The ground-state spin of Fe₄Mn₄ as a pair of butterflies linked at the bodies

Sites 1, 2, 5, 6 are Fe³⁺ (s = 5/2); sites 3, 4, 7, 8 are Mn²⁺ (s = 5/2). H = Σ J Sᵢ·Sⱼ over 12 bonds (model values, cm⁻¹):
J = 50 on 1–2, 5–6
J = 20 on 1–5, 2–6
J = 4 on 1–3, 1–4, 2–3, 2–4, 5–7, 5–8, 6–7, 6–8
Without diagonalizing, which total spin from 0 to 20 has the least energy E(S)? M is the total Sᶻ.

Bounds are rounded outwards (lower ones down, upper ones up). Differences and the percentage come from the printed bounds.

Lieb–Mattis fails on the loop 1–2–3–1, with its 3 antiferromagnetic bonds. A best collinear state turns 2, 5 down and frustrates 1–3, 1–4, 6–7, 6–8, for an energy −1075 + 2×100 = −875 and |M| = 10. Others tie with it at |M| = 0 and 5.

S(A) sums the spins on the sites A, and a ⊗ b → c gives the sizes of two spins and of their sum. In a coupled state Sᵢ acts as gᵢS(A) (projection theorem), with g = 1 at first. Joining A to B adds the energy K times the product S(A)·S(B), where K = Σ J gᵢgⱼ over the bonds between them:
  Align S(1,6) to 5: g = 1/2.
  Align S(2,5) to 5: g = 1/2.
  Align S(3,8) to 5: g = 1/2.
  Align S(4,7) to 5: g = 1/2.
  S(3,8) with S(4,7), 5 ⊗ 5 → 0: product (0 − 30 − 30)/2 = −30, K = 0, energy 0.
  S(1,6) with S(2,5), 5 ⊗ 5 → 0: product (0 − 30 − 30)/2 = −30, K = 2×50×(1/2)×(1/2) + 2×20×(1/2)×(1/2) = 35, energy −1050.
So min E ≤ −1050, with S = 0. A matrix-product state certifies E(0) ≤ −1075.5. Any sector with a lower bound above that is out.

Split H − 70M into solvable pieces, whose minima add up to a lower bound. M′ is a piece's own M:
  22 S₁·S₂ − 22M′ is least at 5/2 ⊗ 5/2 → 0: 22×(−8.75) − 22×0 = −192.5; likewise S₅·S₆
  2 S(1,2,3)² − 14M′ is least at spin 5/2: 2×8.75 − 14×(5/2) = −17.5; likewise S(1,2,4)², S(5,6,7)² and S(5,6,8)²
  20 S(1,6)·S(2,5) − 20M′ is least at 5 ⊗ 5 → 0: 20×(−30) − 20×0 = −600
Bonds in several pieces get their full J: 22 + 20 + 2×4 = 50 on 1–2 (and bonds equivalent by symmetry). The pieces' fields total 22 + 20 + 2×14 = 70 on 1, 2, 5, 6; 14 on 3, 4, 7, 8. The field missing on single spins costs at most 4×56×(5/2) = 560. Subtract the squares' s(s+1) terms, 210. The sum is −2×192.5 − 4×17.5 − 600 − 560 − 210 = −1825, so at M = S, E(S) ≥ −1825 + 70S. That reaches −1075.5 at S ≈ 10.71, and excludes S ≥ 11.

A moment bound minimizes ⟨H⟩ requiring only ⟨O†O⟩ ≥ 0 for spin polynomials O of a given degree (at degree 3, scalars and vectors on connected sites), and that S² acts as S(S+1) in the moments used. Optimality adds two facts about a sector's lowest state: ⟨[H, Sᵢ·Sⱼ×Sₖ]⟩ = 0, and ⟨[O, [H, O]]⟩ ≥ 0 for O = Σ c Sᵢ·Sⱼ. Certified bounds on E(S) (costs are for S = 0), with a dash where one wasn't run:
S | multiplets | degree 1 (7 moments, <0.1 s) ≥ | degree 2 (67, <0.1 s) ≥ | + optimality (67, 0.1 s) ≥ | + degree 3 (258, 1 s) ≥ | trial ≤
0 | 2666 | −1236.3 | −1080.0 | −1078.6 | −1075.6 | −1075.5
1 | 7700 | −1236.2 | −1079.9 | −1078.6 | −1075.6 | −1075.4
2 | 11,900 | −1236.1 | −1079.8 | −1078.5 | −1075.4 | –
3 | 14,875 | −1235.9 | −1079.5 | −1078.2 | −1075.2 | –
4 | 16,429 | −1235.7 | −1079.1 | −1077.9 | −1074.9 | –
5 | 16,576 | −1235.5 | −1078.6 | −1077.5 | −1074.6 | –
6 | 15,520 | −1235.2 | −1078.0 | −1076.9 | −1074.1 | –
7 | 13,600 | −1234.8 | −1077.1 | −1076.2 | – | −1071.7
8 | 11,200 | −1234.4 | −1076.1 | −1075.4 | – | –
9 | 8680 | −1233.9 | −1074.8 | – | – | –
10 | 6328 | −1233.4 | −1072.8 | – | – | –
The spins not listed are already excluded.

Degree 1 removes none; degree 2 removes S = 9 and 10; optimality removes S = 8; degree 3 removes S = 2 to 6. E(0) is enclosed to 0.1 cm⁻¹ (0.0093% of 1075.5). The bounds don't decide among S = 0, 1 and 7. The trial energy for S = 1 is level with that for 0 to within rounding, and E(1) is enclosed to 0.2.

Uncertified, symmetrized ⟨Sᵢ·Sⱼ⟩ at S = 0 in the last relaxation (trial state in brackets), for one bond of each symmetry class: −8.00 (−8.00) on 1–2, −0.32 (−0.32) on 1–3, −6.63 (−6.63) on 1–5.